Bounds on the magnetization curve of the spin-1/2 Heisenberg antiferromagnet on a bond-depleted triangular lattice, J = (1, 3/4, 1, 1/2)

Spins 1/2 sit on an infinite triangular lattice with 1/6 of its bonds removed. Its 2D cell has four sites (A1, A2, B1, B2), and B1(1,0) is B1 shifted by (1,0) cells. Each cell's ten bonds form four symmetry classes:
class 1, J₁ = 1: A1–B1, A1–B1(1,0), A2–B2, A2–B2(−1,0) (making chains)
class 2, J₂ = 3/4: A1–A2, A1–A2(1,0) (making chains)
class 3, J₃ = 1: A1–B2, A2–B1 (making dimers)
class 4, J₄ = 1/2: A1–B2(0,1), A2–B1(0,−1) (making dimers)
H = Σ J Sᵢ·Sⱼ − h Σ Sᶻᵢ counts each bond once, with ħ = 1. Bound the ground-state energy per site e at every h ≥ 0, and the field h* at which all spins become polarized.

Decimal bounds and ranges are rounded outwards (lower ends down, upper ends up), the cone's coefficient of sin²θ up and its highest h down. Gaps come from the rounded bounds.

Let c₁, c₂, c₃, c₄ be the mean of ⟨S·S⟩ over each class, and m that of ⟨Sᶻ⟩, which by site letter is m = (1/2)m(A) + (1/2)m(B). Then e = c₁ + (3/8)c₂ + (1/2)c₃ + (1/4)c₄ − hm. A piece with total spin T has Tᶻ ≤ T, so any rising line under its levels, plotted against T, is an operator inequality in Tᶻ. Averaged over the piece's symmetry copies, it holds for these means in any state. S₁, S₂, … are a piece's spins as listed, and a sum of spins shares its letter with its quantum number.

The bond A1–B1 has levels −3/4, 1/4 at T = 0, 1, so c₁ ≥ max[−3/4, m(A) + m(B) − 3/4].
The bond A1–A2 likewise gives c₂ ≥ max[−3/4, 2m(A) − 3/4].
The bond A1–B2 likewise gives c₃ ≥ max[−3/4, m(A) + m(B) − 3/4].
The bond A1–B2(0,1) likewise gives c₄ ≥ max[−3/4, m(A) + m(B) − 3/4].
(a) On the triangle {A1, A2, B2}, T = S₁+S₂+S₃ gives S₁·S₂ + S₁·S₃ + S₂·S₃ = (1/2)T(T+1) − 9/8. Its lowest level for each T is −3/4, 3/4 at T = 1/2, 3/2, and Tᶻ averages to 2m(A) + m(B). So
  c₁ + c₂ + c₃ ≥ max[−3/4, 3m(A) + (3/2)m(B) − 3/2].
(b) On the two-arm star {A1, B1, B1(1,0)}, K = S₂+S₃ and T = S₁+K give S₁·K = (1/2)T(T+1) − (1/2)K(K+1) − 3/8. Its lowest level for each T is −1, 1/2 at T = 1/2, 3/2, and Tᶻ averages to m(A) + 2m(B). So
  2c₁ ≥ max[−1, (3/2)m(A) + 3m(B) − 7/4].
(c) On the 5-site piece {B1, A2(0,1), A2, A1, A1(−1,0)}, K = S₄+S₅, L = S₃+K, M = S₂+L and T = S₁+M give 3S₁·M + S₃·K = (3/2)T(T+1) − (3/2)M(M+1) + (1/2)L(L+1) − (1/2)K(K+1) − 3/2. Its lowest level for each T is −4, −4, 7/2 at T = 1/2, 3/2, 5/2, and Tᶻ averages to 4m(A) + m(B). So
  6c₁ + 2c₂ + 3c₃ + 3c₄ ≥ max[−4, 30m(A) + (15/2)m(B) − 61/4].

Minimizing e under these, with c₁ ≤ 1/4, c₂ ≤ 1/4, c₃ ≤ 1/4, c₄ ≤ 1/4, |m(A)| ≤ 1/2 and |m(B)| ≤ 1/2, gives a broken line:
h | optimal c₁, c₂, c₃, c₄ | optimal m(A), m(B) | e ≥
0 to 2/3 | −1/2, 1/4, −1/2, 0 | 0, 1/4 | −21/32 − (1/8)h
2/3 to 67/48 | −7/20, −1/20, −7/20, −1/4 | 1/10, 3/10 | −97/160 − (1/5)h
67/48 to 57/16 | −31/104, −1/8, −17/52, −17/52 | 1/13, 9/26 | −491/832 − (11/52)h
57/16 to 63/16 | −1/8, −3/8, −1/4, −1/4 | 0, 1/2 | −29/64 − (1/4)h
above 63/16 | 1/4, 1/4, 1/4, 1/4 | 1/2, 1/2 | 17/32 − (1/2)h
As e is concave in h, and its slope is at least −1/2, only the corners need proof, each by a positive combination of the inequalities:
  h = 0: e = (1/24)(−c₂) + (1/4)(c₁ + c₂ + c₃) + (1/4)c₁ + (1/12)(6c₁ + 2c₂ + 3c₃ + 3c₄) ≥ −1/96 − 3/16 − 1/8 − 1/3 = −21/32
  h = 2/3: e = (7/24)(c₁ − m(A) − m(B)) + (1/24)(c₃ − m(A) − m(B)) + (5/24)(c₁ + c₂ + c₃) + (1/12)(6c₁ + 2c₂ + 3c₃ + 3c₄) ≥ −7/32 − 1/32 − 5/32 − 1/3 = −71/96
  h = 67/48: e = (1/24)(c₃ − m(A) − m(B)) + (1/16)(c₁ + c₂ + c₃) + (7/96)(2c₁ + 2c₂ + 2c₃ − 6m(A) − 3m(B)) + (7/96)(4c₁ − 3m(A) − 6m(B)) + (1/12)(6c₁ + 2c₂ + 3c₃ + 3c₄) ≥ −1/32 − 3/64 − 7/32 − 49/192 − 1/3 = −85/96
  h = 57/16: e = (1/8)(c₃ − m(A) − m(B)) + (1/4)(c₄ − m(A) − m(B)) + (1/16)(c₁ + c₂ + c₃) + (5/32)(2c₁ + 2c₂ + 2c₃ − 6m(A) − 3m(B)) + (5/32)(4c₁ − 3m(A) − 6m(B)) ≥ −3/32 − 3/16 − 3/64 − 15/32 − 35/64 = −43/32
  h = 63/16: e = (3/32)(−m(B)) + (1/8)(c₃ − m(A) − m(B)) + (1/4)(c₄ − m(A) − m(B)) + (3/16)(2c₁ + 2c₂ + 2c₃ − 6m(A) − 3m(B)) + (5/32)(4c₁ − 3m(A) − 6m(B)) ≥ −3/64 − 3/32 − 3/16 − 9/16 − 35/64 = −23/16

Trial states give upper bounds. In the cone state the spins have azimuth 0° at A1, 45° at A2, 195° at B1, 210° at B2, advancing by 0° and 330° per cell along the axes, and one polar angle θ. So e ≤ −0.3459 sin²θ + (17/32) cos²θ − (1/2)h cos θ, which is least at cos θ ≈ 0.2850 h, up to 1.
State 1 has each class-3 bond at its lowest level with T = Tᶻ = 0: c₁ = 0, c₂ = 0, c₃ = −3/4, c₄ = 0 and m = 0, so e ≤ −3/8.
State 2 has all spins up: c₁ = 1/4, c₂ = 1/4, c₃ = 1/4, c₄ = 1/4 and m = 1/2, so e ≤ 17/32 − (1/2)h.

The pieces are added one at a time below. Gaps are relative to 0.375, the size of the trial energy at h = 0. The last column is what the inequalities allow once e is at most the trial energy, before that is rounded.
h | e ≥ from bonds | with (a) | with (b) | with (c) | e ≤ | gap | m over its saturated value
0 | −1.594 | −0.969 | −0.844 | −0.657 | −0.375 (state 1) | 75% | ≤ 0.54
1 | −1.594 | −0.969 | −0.907 | −0.807 | −0.417 (cone) | 104% | ≤ 0.70
2 | −1.594 | −1.032 | −1.032 | −1.014 | −0.630 (cone) | 102% | ≤ 0.84
3 | −1.594 | −1.282 | −1.232 | −1.225 | −0.987 (cone) | 63% | 0.22 to 0.97

Above h = 63/16 the lower bound equals the polarized state's energy, so h* ≤ 63/16. The cone is lower than that state up to h = 3.508. Small tilts εu, with u = −5, 5, 2, −2 on A1, A2, B1, B2 and reversed with each step along the second axis, do better. As Σ(uᵢ − uⱼ)² is 196, 200, 18 and 98 by class, they change a cell's energy by ε²/2 times hΣSᵢuᵢ² − ΣJSᵢSⱼ(uᵢ − uⱼ)² = 29h − 413/4, which is negative for h < 413/116. So 3.560 ≤ h* ≤ 3.938.